Handy–Bessis bounds for a symmetric top in the potential −cos θ + 12 cos⁴θ, with M = 3 and K = −2

A symmetric top, whose axis is at an angle θ to a field, has H = J² + V with V = −cos θ + 12 cos⁴θ. Energies are in units of the rotational constant B, and leave out the constant (A − B)K². The angular momentum is M = 3 about the field and K = −2 about the axis, and J is not truncated. Bound the lowest level of this sector, E₀.

Bounds, including derived ones, are rounded outwards (lower ones down, upper ones up). Widths and widening factors come from the printed numbers.

Let z = cos θ, with a prime for d/dz. The lowest state has no node, so μₜ = ∫zᵗ Gψ dz, with G = (1 − z)^(5/2) (1 + z)^(1/2), are the moments of a positive measure. For a test function Gh, (H − E)Gh = GR with
  R = (z² − 1)h″ + (8z + 4)h′ + (12z⁴ − z + 12 − E)h.
At E = E₀, ∫GRψ dz = 0. Taking h = zᵗ gives
  12μₜ₊₄ − μₜ₊₁ + [(t + 3)(t + 4) − E]μₜ + 4tμₜ₋₁ − t(t − 1)μₜ₋₂ = 0
With μ₀ = 1, in terms of E, μ₁, μ₂ and μ₃,
  μ₄ = (−12 + E + μ₁)/12
  μ₅ = (−4 − 20μ₁ + Eμ₁ + μ₂)/12
  μ₆ = (2 − 8μ₁ − 30μ₂ + Eμ₂ + μ₃)/12
  μ₇ = (−12 + E + 73μ₁ − 144μ₂ − 504μ₃ + 12Eμ₃)/144

Their Hankel matrix must be positive, also when weighted by 1 − z². For instance,
  μ₂μ₄ − μ₃² = (−12μ₂ + Eμ₂ + μ₁μ₂ − 12μ₃²)/12 ≥ 0
  μ₄μ₆ − μ₅² = (−40 + 2E − 62μ₁ + 368μ₂ − 42Eμ₂ + E²μ₂ − 12μ₃ + Eμ₃ − 408μ₁² + 40Eμ₁² − E²μ₁² + 10μ₁μ₂ − Eμ₁μ₂ + μ₁μ₃ − μ₂²)/144 ≥ 0
Where that fails, some h has R > 0, which the integral above forbids at E₀. At E = 11.6,
  h = 1
  h′ = 0
  h″ = 0
  R = 12z⁴ − z + 0.4
R is positive for −1 < z < 1, with minimum 0.19 at z ≈ 0.275. As h > 0 too, the local energy E + R/h exceeds E, and E₀ > 11.6 (Barta).
At E = 13.8,
  h = z⁴ + 10z³ − 20z² + 50z + 121
  h′ = 4z³ + 30z² − 40z + 50
  h″ = 12z² + 60z − 40
  R = 12z⁸ + 120z⁷ − 240z⁶ + 599z⁵ + 1484.2z⁴ + 318z³ − 266z² − 31z + 22.2
R is positive for −1 < z < 1, with minimum 0.51 at z ≈ −0.471. Also h > 0, so E₀ > 13.8.
At E = 14.2,
  h = z² − 0.5z − 2.25
  h′ = 2z − 0.5
  h″ = 2
  R = 12z⁶ − 6z⁵ − 27z⁴ − z³ + 16.3z² + 7.35z + 0.95
R is positive for −1 < z < 1, with minimum 0.042 at z ≈ −0.284. Here h < 0, so the local energy E + R/h is below E, and E₀ < 14.2.
At E = 14.2,
  h = z⁴ + 30z² − 16z − 69
  h′ = 4z³ + 60z − 16
  h″ = 12z² + 60
  R = 12z⁸ + 360z⁶ − 193z⁵ − 786.2z⁴ − 14z³ + 478z² + 216.2z + 27.8
R is positive for −1 < z < 1, with minimum 0.69 at z ≈ −0.292. Here h < 0, so the local energy E + R/h is below E, and E₀ < 14.2.
The table has the best bounds found as more moments are used, each with an exactly checked h. Diagonalization guides the search for E. The interval's width is relative to the first excitation energy in this sector, E₁ − E₀ ≈ 8.67.

moments up to | matrix size | E₀ | width | seconds
z⁴ | 3 | [11.7, 25.1] | 1.5 | 0.04
z⁶ | 4 | [13.74, 14.17] | 0.050 | 0.03
z⁸ | 5 | [13.86, 14.12] | 0.030 | 0.04
z¹⁰ | 6 | [13.9710, 13.9762] | 6.0×10⁻⁴ | 0.04
z¹² | 7 | [13.9723, 13.9739] | 1.8×10⁻⁴ | 0.04
z¹⁴ | 8 | [13.973202, 13.973253] | 5.9×10⁻⁶ | 0.05
z¹⁶ | 9 | [13.9732251, 13.9732299] | 5.5×10⁻⁷ | 0.06
z²⁰ | 11 | [13.97322709, 13.97322711] | 2.3×10⁻⁹ | 0.09

With moments up to z⁶: leaving out the matrix weighted by 1 − z² widens the interval to [13.0, 14.19], by a factor of 2.8.

Perturbation theory about the free top multiplies its lowest state by 1 + h₁ + h₂ + …, with
  h₁ = (677z − 368z² + 192z³ − 360z⁴)/1320
Its partial sums, of the terms as rounded, compare with the best bounds on E₀ as follows.

order | energy term | sum | (sum − nearer bound)/(E₁ − E₀)
0 and 1 | 1607/110 ≈ 14.609091 | 14.609091 | 0.073
2 | ≈ −0.781679 | 13.827412 | −0.017
3 | ≈ 0.146093 | 13.973505 | 3.2×10⁻⁵
4 | ≈ 0.013782 | 13.987287 | 0.0016
5 | ≈ −0.017650 | 13.969637 | −4.1×10⁻⁴
6 | ≈ 0.002414 | 13.972051 | −1.4×10⁻⁴

Let E* be the lowest level for M = 4. With test functions (1 − z)³ (1 + z) h,
  R = (z² − 1)h″ + (10z + 4)h′ + (12z⁴ − z + 20 − E)h
  12μₜ₊₄ − μₜ₊₁ + [(t + 4)(t + 5) − E]μₜ + 4tμₜ₋₁ − t(t − 1)μₜ₋₂ = 0
  μ₄ = (−20 + E + μ₁)/12
  μ₅ = (−4 − 30μ₁ + Eμ₁ + μ₂)/12
  μ₆ = (2 − 8μ₁ − 42μ₂ + Eμ₂ + μ₃)/12
At E = 20.9,
  h = −z² + 2z + 7
  h′ = −2z + 2
  h″ = −2
  R = −12z⁶ + 24z⁵ + 84z⁴ + z³ − 23.1z² + 3.2z + 3.7
R is positive for −1 < z < 1, with minimum 0.39 at z ≈ −0.452. Also h > 0, so E* > 20.9.
At E = 21.7,
  h = z² − 2
  h′ = 2z
  h″ = 2
  R = 12z⁶ − 24z⁴ − z³ + 20.3z² + 10z + 1.4
R is positive for −1 < z < 1, with minimum 0.068 at z ≈ −0.298. Here h < 0, so the local energy E + R/h is below E, and E* < 21.7.
Moments up to z²⁰ put E* in [21.33324570, 21.33324571], and E* − E₀ in [7.36001859, 7.36001862].